Sums of squares for a spin-½ chain of period two with XXZ, ZIX, YY and ZZ terms

Each cell n ∈ ℤ has two spins ½, with Pauli matrices (Xₙ, Yₙ, Zₙ) and (X′ₙ, Y′ₙ, Z′ₙ), and

H = Σₙ [−X′ₙXₙ₊₁Z′ₙ₊₁ + ZₙXₙ₊₁ − Y′ₙYₙ₊₁ + 2 ZₙZ′ₙ].

Bound the ground-state energy per cell, e, by writing H as a constant plus squares.

Bounds are rounded outwards (lower ones down, upper ones up), but values after ≈ are rounded to the nearest. Gaps come from the printed numbers.

Term by term, e ≥ −5. Anticommuting terms do better, with a term shared among its translates where that helps: (−X′₁X₂Z′₂ − Y′₂Y₃ + 2Z₂Z′₂)² = 6 and (0.5Z₁X₂ + 0.5Z₂X₃)² = 0.5, so e ≥ −√6 − √0.5 ≥ −3.157.

A square A†A has a nonnegative mean, and a Pauli string's lies in [−1, 1]. Write ≃ for equality once summed over translates.
A = 10 + 6Z₂Z′₂ − 5Y′₂Y₃ + 3Z₂X₃ − 3X′₁X₂Z′₂ has A†A = 179 + 120Z₂Z′₂ − 100Y′₂Y₃ + 36Z′₂X₃ + 60Z₂X₃ − 60X′₁X₂Z′₂ ≃ 179 + 120Z₁Z′₁ − 100Y′₁Y₂ + 36Z′₁X₂ + 60Z₁X₂ − 60X′₁X₂Z′₂.
B = 6 − 3Z′₁X₂ + 4Z₂Z′₂ + 2Z₂X₃ − 2X′₁X₂Z′₂ has B†B = 69 − 36Z′₁X₂ + 48Z₂Z′₂ + 16Z′₂X₃ + 24Z₂X₃ − 24X′₁X₂Z′₂ ≃ 69 + 48Z₁Z′₁ − 20Z′₁X₂ + 24Z₁X₂ − 24X′₁X₂Z′₂.
The summand of H is then ≃ (1/100) A†A + (1/60) B†B − 147/50 − (2/75) Z′₁X₂, so e ≥ −147/50 − 2/75 = −89/30 ≈ −2.9667.

A better choice:
C = 11 + 7Z₂Z′₂ − 5Y′₂Y₃ + 2Z₂X₃ − 5X′₁X₂Z′₂ has C†C = 224 + 154Z₂Z′₂ − 110Y′₂Y₃ + 28Z′₂X₃ + 44Z₂X₃ − 110X′₁X₂Z′₂ ≃ 224 + 154Z₁Z′₁ − 110Y′₁Y₂ + 28Z′₁X₂ + 44Z₁X₂ − 110X′₁X₂Z′₂.
D = 5 − 2Y′₁Y₂ + 3Z₂Z′₂ + 2Z₁X₂ + Z₂X₃ has D†D = 43 − 20Y′₁Y₂ + 30Z₂Z′₂ + 6Z′₂X₃ + 20Z₁X₂ + 10Z₂X₃ ≃ 43 + 30Z₁Z′₁ − 20Y′₁Y₂ + 6Z′₁X₂ + 30Z₁X₂.
E = 5 − 2Z′₁X₂ + 3Z₂Z′₂ + Z₂X₃ − 2X′₁X₂Z′₂ has E†E = 43 − 20Z′₁X₂ + 30Z₂Z′₂ + 6Z′₂X₃ + 10Z₂X₃ − 20X′₁X₂Z′₂ ≃ 43 + 30Z₁Z′₁ − 14Z′₁X₂ + 10Z₁X₂ − 20X′₁X₂Z′₂.
The summand of H is then ≃ 0.00568 C†C + 0.0188 D†D + 0.0188 E†E − 2.88912 − 0.00272 Z₁Z′₁ + 0.0008 Y′₁Y₂ − 0.00864 Z′₁X₂ − 0.00192 Z₁X₂ + 0.0008 X′₁X₂Z′₂, so e ≥ −2.904, after subtracting the sizes of the leftover strings.

Matrix-product states of bond dimension χ give e ≤ −2.653 (χ = 2) and −2.678 (χ = 4 to 32). From its unrounded means, the best has ⟨C†C⟩ = 16.7, ⟨D†D⟩ = 2.9 and ⟨E†E⟩ = 3.23. With their weights these contribute 0.095 + 0.055 + 0.061 = 0.211 to its excess of about 0.226 over −2.904, and the leftover strings the rest. The best product state found has −2.242, which puts the correlation energy at about 0.436. Gaps to −2.678 below are fractions of that.

A semidefinite program finds the best squares built from all strings, of limited length, in a window of sites (ordered 1, 1′, 2, …), with leftover terms of H bounded by their size:

most factors | most sites spanned | window | strings | e ≥ | gap | time
1 | 1 | 4 | 13 | −5 | 533% | 0.01 s
1 | 1 | 12 | 37 | −5 | 533% | 0.03 s
2 | 2 | 4 | 40 | −2.987 | 71% | 0.03 s
2 | 2 | 10 | 112 | −2.845 | 38% | 0.7 s
2 | 3 | 6 | 100 | −2.759 | 19% | 0.3 s
3 | 3 | 4 | 112 | −2.965 | 66% | 0.2 s
3 | 3 | 6 | 208 | −2.696 | 4.1% | 3 s
2 | 3 | 10 | 184 | −2.745 | 15% | 5 s

So −2.696 ≤ e ≤ −2.678. The lower bound comes from the row (3, 3, 6), by a separate certificate that is not printed. The row (2, 3, 6) falls from −2.759 to −2.800 when the squares may not use X′ₙYₙ₊₁ anywhere, −2.785 without ZₙZ′ₙ, −2.784 without Z′ₙXₙ₊₁, −2.777 without the identity, −2.776 without Z′ₙ, −2.775 without X′ₙZₙ₊₁, −2.772 without Xₙ and −2.771 without Zₙ. Other strings, which it uses no more than these, were not tested.

uncertified mean | best row's optimum | trial state
X′ₙXₙ₊₁Z′ₙ₊₁ | 0.395 | 0.377
ZₙXₙ₊₁ | −0.427 | −0.403
Y′ₙYₙ₊₁ | 0.434 | 0.425
ZₙZ′ₙ | −0.719 | −0.737
Z′ₙXₙ₊₁ | 0.430 | 0.434